Contact forces on a line: energy bounds for AAB, ABB and AABB with masses 1 : 1

Particles on a continuous line, at zero total momentum, have H = Σpᵢ²/2mᵢ − Σgᵢⱼ δ(xᵢ − xⱼ), with ħ = 1, masses m_A = 1 and m_B = 1, and couplings g_AA = 1, g_AB = 3 and g_BB = 1. Like particles are bosons. Bound the bottom E of the spectrum of AAB, ABB and AABB, and test its stability.

Bounds given as decimals are rounded outwards (lower ones down, upper ones up), and decimal values of ε down. Percentages come from the printed numbers.

Pairs. If the kinetic energy is shared out as Σaᵢⱼpᵢⱼ², with pᵢⱼ conjugate to xᵢ − xⱼ, each attractive pair contributes at least −g²/4a. With μ the reduced mass, the naive a = 1/[2μ(N − 1)], for N particles, drops the pairs' overall motion, and Hall and Post's a = (mᵢ + mⱼ)/(2μΣm) does not. Their optimized version also mixes spectators' momenta into each pᵢⱼ (particles are numbered alphabetically). Percentages are gaps to the best upper bound, relative to its size.
For AAB, the attractive pairs AA and AB get a = (1/2, 1/2) and E ≥ −1/2 + 2 × (−9/2) = −19/2 (65%), or a = (2/3, 2/3) and E ≥ −3/8 + 2 × (−27/8) = −57/8 (24%). With p₁₂ = (p₁ − p₂)/2 and p₁₃ = (p₁ − p₃)/2 − (3/20)p₂, the shares can be a = (0.3045, 0.8230), rounded down, and E ≥ −6.289 (9.0%).
For ABB, the attractive pairs AB and BB get a = (1/2, 1/2) and E ≥ 2 × (−9/2) − 1/2 = −19/2 (65%), or a = (2/3, 2/3) and E ≥ 2 × (−27/8) − 3/8 = −57/8 (24%). With p₁₂ = (p₁ − p₂)/2 + (3/20)p₃ and p₂₃ = (p₂ − p₃)/2, the shares can be a = (0.8230, 0.3045), rounded down, and E ≥ −6.289 (9.0%).
For AABB, the attractive pairs AA, AB and BB get a = (1/3, 1/3, 1/3) and E ≥ −3/4 + 4 × (−27/4) − 3/4 = −57/2 (102%), or a = (1/2, 1/2, 1/2) and E ≥ −1/2 + 4 × (−9/2) − 1/2 = −19 (35%). With p₁₂ = (p₁ − p₂)/2, p₁₃ = (p₁ − p₃)/2 − (1/18)p₂ + (1/18)p₄ and p₃₄ = (p₃ − p₄)/2, the shares can be a = (0.2187, 0.6328, 0.2187), rounded down, and E ≥ −16.51 (17%).

Orderings. Cut space into the orderings of the particles, and split each contact's g into shares y and y′ for the two orderings that meet there. In one ordering, give the particles numbers u that step up by y from left to right. Completing the squares |∂ᵢΨ + 2mᵢuᵢΨ|², with Σmu shifted to 0, absorbs those shares and leaves the energy ε = −2[Σmu² − (Σmu)²/Σm], so E ≥ min ε. One choice is y = g/2. Another is Barta's, 2mᵢuᵢ = −∂ᵢ ln ψ for ψ = exp(−Σκᵢⱼ|xᵢ − xⱼ|) with κ = μg, and then ε is ψ's local energy. Mirror images are counted together.
For AAB, κ = 1/2 (AA) and 3/2 (AB).
ordering | ε for y = g/2 | 2mu from ψ | its ε
AAB | −13/3 | −2, −1, 3 | −7
ABA | −9 | −2, 0, 2 | −4
Halving is limited by ABA, where u = (0, 3/2, 3) and E ≥ −2[45/4 − (9/2)²/3] = −9 (56%). Barta's choice is limited by AAB, and gives E ≥ −7 (21%).
For ABB, κ = 3/2 (AB) and 1/2 (BB).
ordering | ε for y = g/2 | 2mu from ψ | its ε
ABB | −13/3 | −3, 1, 2 | −7
BAB | −9 | −2, 0, 2 | −4
Halving is limited by BAB, where u = (0, 3/2, 3) and E ≥ −2[45/4 − (9/2)²/3] = −9 (56%). Barta's choice is limited by ABB, and gives E ≥ −7 (21%).
For AABB, κ = 1/2 (AA), 3/2 (AB) and 1/2 (BB).
ordering | ε for y = g/2 | 2mu from ψ | its ε
AABB | −17/2 | −7/2, −5/2, 5/2, 7/2 | −37/2
ABAB | −45/2 | −7/2, −1/2, 1/2, 7/2 | −25/2
ABBA | −25/2 | −7/2, −1/2, 1/2, 7/2 | −25/2
BAAB | −25/2 | −7/2, −1/2, 1/2, 7/2 | −25/2
Halving is limited by ABAB, where u = (0, 3/2, 3, 9/2) and E ≥ −2[63/2 − 9²/4] = −45/2 (60%). Barta's choice is limited by AABB, and gives E ≥ −37/2 (31%).

Best shares. Maximizing min ε, with y + y′ ≥ g at each contact, is a convex problem, whose solution is rounded here. The last column compares its multipliers with the orderings' probabilities in the best one-term trial state, each rounded so that they add up to 1. For AAB:
ordering | y | ε | probability
AAB | 0.5, 1.794 | −5.821 | 0.639 / 0.592
ABA | 1.206, 1.206 | −5.818 | 0.361 / 0.408
So E ≥ −5.821, and with six decimals in y, E ≥ −5.820 (0.90%, 0.05 s).
For ABB:
ordering | y | ε | probability
ABB | 1.794, 0.5 | −5.821 | 0.639 / 0.592
BAB | 1.206, 1.206 | −5.818 | 0.361 / 0.408
So E ≥ −5.821, and with six decimals in y, E ≥ −5.820 (0.90%, <0.01 s).
For AABB:
ordering | y | ε | probability
AABB | 0.5, 2.113, 0.5 | −14.16 | 0.305 / 0.269
ABAB | 1.385, 0.887, 1.385 | −14.17 | 0.351 / 0.365
ABBA | 1.615, 0.5, 1.615 | −14.17 | 0.172 / 0.183
BAAB | 1.615, 0.5, 1.615 | −14.17 | 0.172 / 0.183
So E ≥ −14.17, and with six decimals in y, E ≥ −14.160 (0.45%, 0.01 s).

Upper bounds. The state exp(−Σ c × gap between neighbours) is continuous if each rate c depends only on the two groups that the gap separates, and an ordering then has weight Π1/c, as does its mirror image.
For AAB, ψ has c = 2 (A|AB) and 3 (B|AA), and the weighted mean of its ε gives E ≤ −40/7. Rates (2.1, 2.9) give −5.752, and a sum of six such terms gives −5.768 (0.3 s).
For ABB, ψ has c = 3 (A|BB) and 2 (B|AB), and the weighted mean of its ε gives E ≤ −40/7. Rates (2.9, 2.1) give −5.752, and a sum of six such terms gives −5.768 (0.2 s).
For AABB, ψ has c = 7/2 (A|ABB), 7/2 (B|AAB), 6 (AA|BB) and 4 (AB|AB), and the weighted mean of its ε gives E ≤ −14. Rates (3.5, 3.5, 5.7, 4.2) give −14.061, and a sum of six such terms gives −14.097 (1.4 s).

Result. The same method bounds the fragments, whose energies are the break-up thresholds. For AAB, −5.820 ≤ E ≤ −5.768. The thresholds obey E(AB) ≥ −9/4 and E(AA) ≥ −1/4, so AAB is stable by at least 3.5. For ABB, −5.820 ≤ E ≤ −5.768. The thresholds obey E(AB) ≥ −9/4 and E(BB) ≥ −1/4, so ABB is stable by at least 3.5. For AABB, −14.160 ≤ E ≤ −14.097. The thresholds obey E(AAB) ≥ −5.820, E(ABB) ≥ −5.820, E(AB) + E(AB) ≥ −4.500 and E(BB) + E(AA) ≥ −0.500, so AABB is stable by at least 8.2.